Two-electron density-matrix bounds for cyclic CH₂S₂, (10e, 10o)

The model geometry is C2v, with these bond lengths in Å: each C–S 1.79; S1–S2 2.10; each C–H 1.09. Angle: H1–C–S1 116°. Dihedral: H1–C–S1–S2 about 111°. H is the Coulomb Hamiltonian of 10 electrons in the 10 natural orbitals of a ¹A₁ CASSCF/def2-SVP solution, with 15 inner orbitals (6 a₁, 2 a₂, 2 b₁, 5 b₂) kept full. This finite model is defined by its integrals in double precision, and its lower bounds say nothing about the continuum.

Orbitals (C2v labels; main atomic weights):
1 (a₁): σ(C–H); C 2s 47%, H 1s 38%
2 (b₁): σ(C–H); C 2p 56%, H 1s 42%
3 (a₁): σ(C–S); S 3p 49%, C 2p 39%
4 (b₂): σ(C–S); S 3p 52%, C 2p 47%
5 (a₁): σ(S1–S2); S 3p 95%
6 (b₂): σ*(S1–S2); S 3p 82%, C 2p 16%
7 (a₁): σ*(C–S); S 3p 42%, C 2p 26%
8 (b₂): σ*(C–S, S–S); S 3p 50%, C 2p 30%
9 (b₁): σ*(C–H); H 1s 52%, C 2p 35%, non-valence 11%
10 (a₁): σ*(C–H); H 1s 52%, C 2s 22%

The determinant Φ with occupations |2222200000⟩ lies at −833.7688 hartree. E is H's lowest singlet eigenvalue, in millihartree (mEh) from there, and −E will be called the correlation energy. How closely does each positivity condition bound E, and what does it forbid?

Energy bounds are rounded outwards (lower ones down, upper ones up). The gaps and percentages that follow come from the printed numbers, and are rounded down where marked ≥.

⟨H⟩ is linear in the one- and two-electron density matrices (the moments), so its minimum under conditions that every state obeys is a lower bound, here certified in interval arithmetic. The minimizing moments are called the optimum. With annihilators a, occupations n = a†a and their total N, ⟨B†B⟩ ≥ 0 for any linear combination B of monomials aa (D), a†a† (Q) or a†a (G). For aaa (T1) or a†aa (T2), the three-electron terms cancel in ⟨B†B + BB†⟩ ≥ 0. The moments are spin-invariant, and obey the sum rules ⟨X(N − 10)⟩ = ⟨XS_z⟩ = 0 for X = 1 or a†a. So the 10 electrons form 15 singlet and 30 triplet pairs, as do the 10 holes. The 821 distinct moments fill blocks of these sizes.
operators | A₁ | A₂ | B₁ | B₂
D, Q, spin 0 | 24 | 6 | 10 | 15
D, Q, spin 1 | 14 | 6 | 10 | 15
G, spin 0 | 38 | 12 | 20 | 30
G, spin 1 | 38 | 12 | 20 | 30
T1, spin 1/2 | 105 | 60 | 70 | 95
T1, spin 3/2 | 30 | 30 | 26 | 34
T2, spin 1/2 | 320 | 180 | 212 | 288
T2, spin 3/2 | 135 | 90 | 96 | 129

H couples Φ by V = 98 mEh to a function with occupations |2222020000⟩ that lies Δ = 708 above it, so those two alone reach about Δ/2 − √(V² + Δ²/4) = −13. Full CI (5,072 ¹A₁ functions) gives a state Ψ with the leading weights |2222200000⟩ 0.923, |2222020000⟩ 0.016, |2211201100⟩ 0.0051, |1122200011⟩ 0.0049, |2221111000⟩ 0.0045, |2202202000⟩ 0.0037 and occupations 1.982, 1.977, 1.972, 1.961, 1.948, 0.059, 0.032, 0.029, 0.021, 0.020. Ψ proves E ≤ −117.449 and is numerically exact, so a lower bound's gap to that is its own slack. Among cheaper upper bounds, CISD (112 functions) gives −109.8, CISDT (554 functions) gives −110.6 and CISDTQ (1,749 functions) gives −117.17.

In the ladder, Pauli caps each spin orbital at one electron. An eigenvalue is the least value of a condition's mean square over B with coefficients of norm 1, and the last column has those below −10⁻⁵ of the next two conditions, at each optimum.
conditions | E ≥ | gap | gap over −E | seconds | eigenvalues
D | −5432 | 5314.551 | 4525% | 0.6 | Q −3.9, G −19
D+Pauli | −3838 | 3720.551 | 3168% | 0.8 | Q −1.0, G −6.9
DQ | −1164 | 1046.551 | 891% | 1.1 | G −3.4, T1 −0.50
DG | −139.5 | 22.051 | 19% | 1.1 | Q −0.044, T1 −0.043
DQG | −134.96 | 17.511 | 15% | 1.4 | T1 −0.0094, T2 −0.016
DQG+T1 | −123.51 | 6.061 | 5.2% | 3.2 | T2 −0.0028
DQG+T2 | −118.049 | 0.600 | 0.51% | 22 | –
DQG+T1+T2 | −118.049 | 0.600 | 0.51% | 24 | –

D alone lets orbital 1 [σ(C–H)] hold 4.33 electrons, and Pauli closes 30% of the D gap.

The D+Pauli optimum violates Q, for example on orbital 5 [σ(S1–S2)]. For B = a†₅↑a†₅↓, B†B = (1−n₅↑)(1−n₅↓) = 1 − n₅↑ − n₅↓ + n₅↑n₅↓ has the mean 0.022 in Ψ, but −0.917 in that optimum. In all, Q closes 72% of the D+Pauli gap. Imposing this inequality alone gives E ≥ −3700, or 5.2% of the gain from Q.

The DQ optimum violates G, for example on orbitals 1 [σ(C–H)] and 7 [σ*(C–S)]. For B = a†₁↑a₇↑, B†B = (1−n₁↑)n₇↑ = n₇↑ − n₁↑n₇↑ has the mean 0.001 in Ψ, but −0.727 in that optimum. In all, G closes 98% of the DQ gap. Imposing this inequality alone gives E ≥ −1159, or 0.5% of the gain from G. All of G on these 2 orbitals gives E ≥ −1157, or 0.7% of that gain.

The DG optimum violates Q, for example on orbitals 4 [σ(C–S)], 5 [σ(S1–S2)] and 6 [σ*(S1–S2)]. Take B₁ = a†₆↑a†₆↓, B₂ = a†₅↑a†₅↓ and B₃ = a†₄↑a†₄↓.
rounded mean of | Ψ | DG
B₁†B₁ = (1−n₆↑)(1−n₆↓) = 1 − n₆↑ − n₆↓ + n₆↑n₆↓ | 0.960 | 0.958
B₂†B₂ = (1−n₅↑)(1−n₅↓) = 1 − n₅↑ − n₅↓ + n₅↑n₅↓ | 0.022 | 0.021
B₃†B₃ = (1−n₄↑)(1−n₄↓) = 1 − n₄↑ − n₄↓ + n₄↑n₄↓ | 0.009 | 0.009
B₁†B₂ = a₆↓a₆↑a†₅↑a†₅↓ = a†₅↑a†₅↓a₆↓a₆↑ | −0.128 | −0.139
B₁†B₃ = a₆↓a₆↑a†₄↑a†₄↓ = a†₄↑a†₄↓a₆↓a₆↑ | −0.041 | −0.065
B₂†B₃ = a₅↓a₅↑a†₄↑a†₄↓ = a†₄↑a†₄↓a₅↓a₅↑ | 0.003 | −0.009
For B = B₁ + 4B₂ + 4B₃, the last column gives ⟨B†B⟩ = 0.958 + 16×0.021 + 16×0.009 − 8×0.139 − 8×0.065 − 32×0.009 = −0.482, against 0.200 in Ψ. In all, Q closes 21% of the DG gap. Imposing this 3×3 block alone gives E ≥ −139.3, or 4.4% of the gain from Q. All of Q on these 3 orbitals gives E ≥ −139.3, or 4.4% of that gain.

The DQG optimum violates T1, for example on orbitals 1 [σ(C–H)], 8 [σ*(C–S, S–S)] and 9 [σ*(C–H)]. Take B₁ = a₉↑a₈↑a₁↓ and B₂ = a₉↓a₈↑a₁↑ (braces are anticommutators).
rounded mean of | Ψ | DQG
{B₁†, B₁} = n₁↓n₈↑n₉↑ + (1−n₁↓)(1−n₈↑)(1−n₉↑) = 1 − n₁↓ − n₈↑ − n₉↑ + n₁↓n₈↑ + n₁↓n₉↑ + n₈↑n₉↑ | 0.0058 | 0.0003
{B₂†, B₂} = n₁↑n₈↑n₉↓ + (1−n₁↑)(1−n₈↑)(1−n₉↓) | 0.0064 | −0.0006
{B₁†, B₂} = [n₈↑ + (1−n₈↑)]a†₁↓a†₉↑a₉↓a₁↑ = a†₁↓a†₉↑a₉↓a₁↑ | 0.0008 | 0.0021
The last column's −0.0006 for B₂ is already impossible, and the cross term makes it worse. For B = B₁ − B₂, ⟨B†B + BB†⟩ = 0.0003 − 0.0006 − 2×0.0021 = −0.0045, against 0.0106 in Ψ. In all, T1 closes 65% of the DQG gap. Imposing this 2×2 block alone gains next to nothing. All of T1 on these 3 orbitals gives E ≥ −134.94, or 0.2% of the gain from T1.

The DQG optimum violates T2, for example on orbitals 1 [σ(C–H)], 4 [σ(C–S)] and 9 [σ*(C–H)]. Take B₁ = a†₁↓a₉↓a₄↑ and B₂ = a†₄↓a₉↓a₁↑.
rounded mean of | Ψ | DQG
{B₁†, B₁} = (1−n₁↓)n₄↑n₉↓ + n₁↓(1−n₄↑)(1−n₉↓) = n₁↓ − n₁↓n₄↑ − n₁↓n₉↓ + n₄↑n₉↓ | 0.0185 | 0.0185
{B₂†, B₂} = n₁↑(1−n₄↓)n₉↓ + (1−n₁↑)n₄↓(1−n₉↓) | 0.0055 | −0.0002
{B₁†, B₂} = −[n₉↓ + (1−n₉↓)]a†₄↑a†₄↓a₁↓a₁↑ = −a†₄↑a†₄↓a₁↓a₁↑ | −0.0023 | −0.0056
The last column's −0.0002 for B₂ is already impossible, and the cross term makes it worse. For B = B₁ + 3B₂, ⟨B†B + BB†⟩ = 0.0185 − 9×0.0002 − 6×0.0056 = −0.0169, against 0.0542 in Ψ. In all, T2 closes 97% of the DQG gap. Imposing this 2×2 block alone gives E ≥ −134.93, or 0.2% of the gain from T2. All of T2 on these 3 orbitals gives E ≥ −134.87, or 0.5% of that gain.

T2 closes 90% of the DQG+T1 gap. Its eigenvalue −0.0028 at that optimum belongs to B = 0.25 n₁₀↑a₁↑ − 0.24 a†₁↓a₂↓a₂↑ + 0.23 n₉↓a₁↑ + 0.22 n₉↑a₁↑ − 0.21 a†₈↑a₇↑a₄↑ + …

The optima's moments, here and above, are uncertified. In this selection, n with no arrow counts both spins, and S is an orbital's spin.
rounded mean of | Ψ | DQG+T1+T2 | DQG+T1 | DQG | DQ
n₁ | 1.982 | 1.982 | 1.980 | 1.975 | 1.000
n₂ | 1.977 | 1.977 | 1.973 | 1.974 | 1.000
n₃ | 1.972 | 1.971 | 1.969 | 1.968 | 1.000
n₄ | 1.961 | 1.960 | 1.956 | 1.955 | 1.000
n₅ | 1.948 | 1.948 | 1.944 | 1.940 | 1.000
n₆ | 0.059 | 0.059 | 0.066 | 0.067 | 1.000
n₇ | 0.032 | 0.033 | 0.036 | 0.036 | 1.000
n₈ | 0.029 | 0.029 | 0.031 | 0.036 | 1.000
n₉ | 0.021 | 0.021 | 0.022 | 0.025 | 1.000
n₁₀ | 0.020 | 0.020 | 0.022 | 0.025 | 1.000
a†₆↑a†₆↓a₅↓a₅↑ | −0.128 | −0.128 | −0.132 | −0.135 | −0.006
a†₇↑a†₇↓a₃↓a₃↑ | −0.063 | −0.063 | −0.067 | −0.077 | 0.023
a†₉↑a†₉↓a₂↓a₂↑ | −0.062 | −0.062 | −0.066 | −0.068 | −0.014
S₃·S₇ | −0.006 | −0.006 | −0.006 | −0.005 | 0.004
S₆·S₈ | −0.006 | −0.006 | −0.006 | −0.004 | −0.152

So −118.049 ≤ E ≤ −117.449. CISD provably holds at least 109.8/134.96 ≥ 81.3% of the correlation energy by DQG, and 109.8/118.049 ≥ 93.0% by DQG+T1+T2.